Ising model on the NbO net, with J₁, J₂ and J₄′

The infinite NbO net consists of the integer points (x, y, z) with one or two odd coordinates, with metric R² = x² + y² + z². Each site has a spin σ = ±1, and H = Σ J σᵢσⱼ, counting each pair once, with couplings labelled by symmetry class.

class | R² | example | pairs per site
1 | 1 | (1,0,0) to (1,1,0) | 2
2 | 2 | (1,0,0) to (0,1,0) | 4
4′ | 4 | (−1,0,0) to (1,0,0), no site at its midpoint | 1

Bound the ground-state energy per site, E₀, for (J₁, J₂, J₄′) = (−12, 5, 1), (3, 1, 1), (−3, 1, 1), (−3, 2, −1) and (1, 1, −1).

With spatial averages C = ⟨σᵢσⱼ⟩, the energy per site is E = 2J₁C₁ + 4J₂C₂ + J₄′C₄′. An inequality that holds in every state of a small cluster can be averaged over all the cluster's symmetry images. That makes it a linear constraint on these moments in any configuration, periodic or not. Below, a, b, c, … are the values on a cluster's sites, in order, and brackets give the classes of their pairs. Each step adds a constraint that the last optimum violates, and minimizes E again. The steps were picked from a wider search, with the final certificate known.

For (−12, 5, 1), E = −24C₁ + 20C₂ + C₄′. Term by term, E ≥ −45 at the moments (C₁, C₂, C₄′) = (1, −1, −1).
On the right triangle a (1,0,0), b (0,1,0), c (1,1,0) [ac, bc in class 1; ab in 2], ⟨(a+b−c)²⟩ = 3 − 4C₁ + 2C₂ ≥ 1, as the sum is odd, so L₁ = 1 − 2C₁ + C₂ ≥ 0. It was −2 at the last optimum; now linear programming gives E ≥ −21 at (0, −1, −1).
On the equilateral triangle a (1,0,0), b (0,1,0), c (0,0,1) [all pairs in class 2], (a+b+c)² ≥ 1 gives L₂ = 1 + 3C₂ ≥ 0. It was −2; now E ≥ −47/3 at (1/3, −1/3, −1).
On (−1,0,0), (1,0,0), (0,1,0) [ac, bc in 2; ab in 4′], (a+b+c)² ≥ 1 gives L₃ = 1 + 2C₂ + C₄′ ≥ 0. It was −2/3; now E ≥ −15 at (1/3, −1/3, −1/3).
On a (0,−1,0), b (−1,0,0), c (1,0,0), d (0,1,0), e (0,0,1) [ab, ac, ae, bd, be, cd, ce, de in 2; ad, bc in 4′], ⟨(a+b+c+d+e)²⟩ = 5 + 16C₂ + 4C₄′ ≥ 1, so L₄ = 1 + 4C₂ + C₄′ ≥ 0. It was −2/3; now E ≥ −43/3 at (1/3, −1/3, 1/3).
The certificate is E + 43/3 = 12L₁ + (4/3)L₂ + L₄, in which no term is negative. From above, a search of periodic cells suggests σ = −1 only at (0,1,0), (0,0,1), (1,0,1), (0,1,1), (0,0,3), (0,1,3), with periods (2,2,0), (2,0,2), (0,2,2) (12-site cell). Per cell 8 of 24, 32 of 48 and 4 of 12 pairs are antiparallel, which matches the optimum, so E₀ = −43/3.
Relative to the ordering energy (a uniformly random configuration’s energy minus this one’s), 43/3, the gap went 214%, 47%, 9.3%, 4.7%, 0, and dropping one constraint reopens it to 112% (L₁), 4.7% (L₂) or 4.7% (L₄). As C₄′ = 1/3 − (4/3)L₂ + L₄, any configuration within ε of E₀ has 1/3 − ε ≤ C₄′ ≤ 1/3 + ε.

For (3, 1, 1), E = 6C₁ + 4C₂ + C₄′. With L₁ to L₄, E ≥ −7 at (−1, −1/3, 1/3).
On the sites of L₁, (a+b+c)² ≥ 1 gives L₅ = 1 + 2C₁ + C₂ ≥ 0. It was −4/3; now E ≥ −4 at (−1/2, 0, −1).
The certificate is E + 4 = (1/4)L₄ + 3L₅ + (3/4)(1 + C₄′). Take σ = −1 only at (3,0,0), (0,1,0), (2,1,0), (1,2,0), (1,3,0), (0,0,1), (1,0,1), (2,1,1), (0,2,1), (1,1,2), (1,0,3), (0,1,3), with periods (2,2,2), (2,−2,2), (−2,2,2) (24-site cell). Per cell 36 of 48, 48 of 96 and 24 of 24 pairs are antiparallel, which matches the optimum, so E₀ = −4.
Relative to the ordering energy, 4, the gap went 75%, 0, and dropping one constraint reopens it to 75% (L₅). Dropping just L₄ costs nothing. For general couplings the multipliers are (4J₂ − J₁)/4 on L₄, J₁ on L₅ and (J₁ − 4J₂ + 4J₄′)/4 on (1 + C₄′). Varying J₂ alone, the proof holds for 3/4 ≤ J₂ ≤ 7/4. Above 7/4 the structure is beaten by σ = −1 only at (1,0,0), (1,1,0), (0,0,1), with periods (1,1,1), (1,−1,1), (2,0,−2) (6-site cell), with moments (−1/3, −1/3, 1/3).

For (−3, 1, 1), E = −6C₁ + 4C₂ + C₄′. With L₁ to L₅, E ≥ −4 at (1/2, 0, −1).
The certificate is E + 4 = 3L₁ + (1/4)L₄ + (3/4)(1 + C₄′). Take σ = −1 only at (1,0,0), (0,1,0), (1,1,0), (2,1,0), (3,1,0), (0,0,1), (1,0,1), (0,1,1), (0,2,1), (0,3,1), (1,0,2), (1,0,3), with periods (2,2,2), (2,−2,2), (−2,2,2) (24-site cell). Per cell 12 of 48, 48 of 96 and 24 of 24 pairs are antiparallel, which matches the optimum, so E₀ = −4.
Relative to the ordering energy, 4, dropping one constraint reopens the gap to 75% (L₁). Dropping just L₄ costs nothing. The simpler choice of σ = −1 only at (0,1,0), (0,0,1), (1,0,1), (0,1,1), (0,0,3), (0,1,3), with periods (2,2,0), (2,0,2), (0,2,2) (12-site cell) has moments (1/3, −1/3, 1/3), so the certificate's nonzero term is 1 + C₄′ = 4/3, and it lies (3/4)·(4/3) = 1 above the lower bound.

For (−3, 2, −1), E = −6C₁ + 8C₂ − C₄′. With L₁ to L₅, E ≥ −17/3 at (1/3, −1/3, 1).
The certificate is E + 17/3 = 3L₁ + (5/3)L₂ + (1 − C₄′). Take σ = −1 only at (0,0,1), (1,0,1), with periods (2,0,0), (0,2,0), (0,0,2) (6-site cell). Per cell 4 of 12, 16 of 24 and 0 of 6 pairs are antiparallel, which matches the optimum, so E₀ = −17/3.
Relative to the ordering energy, 17/3, dropping one constraint reopens the gap to 71% (L₁) or 15% (L₂). For general couplings the multipliers are −J₁ on L₁, (J₁ + 4J₂)/3 on L₂ and −J₄′ on (1 − C₄′). Varying J₄′ alone, the proof holds for J₄′ ≤ 0. Above 0 the structure is beaten by σ = −1 only at (0,1,0), (0,0,1), (1,0,1), (0,1,1), (0,0,3), (0,1,3), with periods (2,2,0), (2,0,2), (0,2,2) (12-site cell), with moments (1/3, −1/3, 1/3).

For (1, 1, −1), E = 2C₁ + 4C₂ − C₄′. With L₁ to L₅, E ≥ −3 at (−1/3, −1/3, 1).
The certificate is E + 3 = L₂ + L₅ + (1 − C₄′). Take σ = +1 only where x + z ≡ 0 mod 2 (3-site cell). Per cell 4 of 6, 8 of 12 and 0 of 3 pairs are antiparallel, which matches the optimum, so E₀ = −3.
Relative to the ordering energy, 3, dropping one constraint reopens the gap to 17% (L₂) or 44% (L₅). As C₁ = −1/3 − (1/6)L₂ + (1/2)L₅, any configuration within ε of E₀ has −1/3 − (1/6)ε ≤ C₁ ≤ −1/3 + (1/2)ε.

The searches whose results were kept took 0.5 s.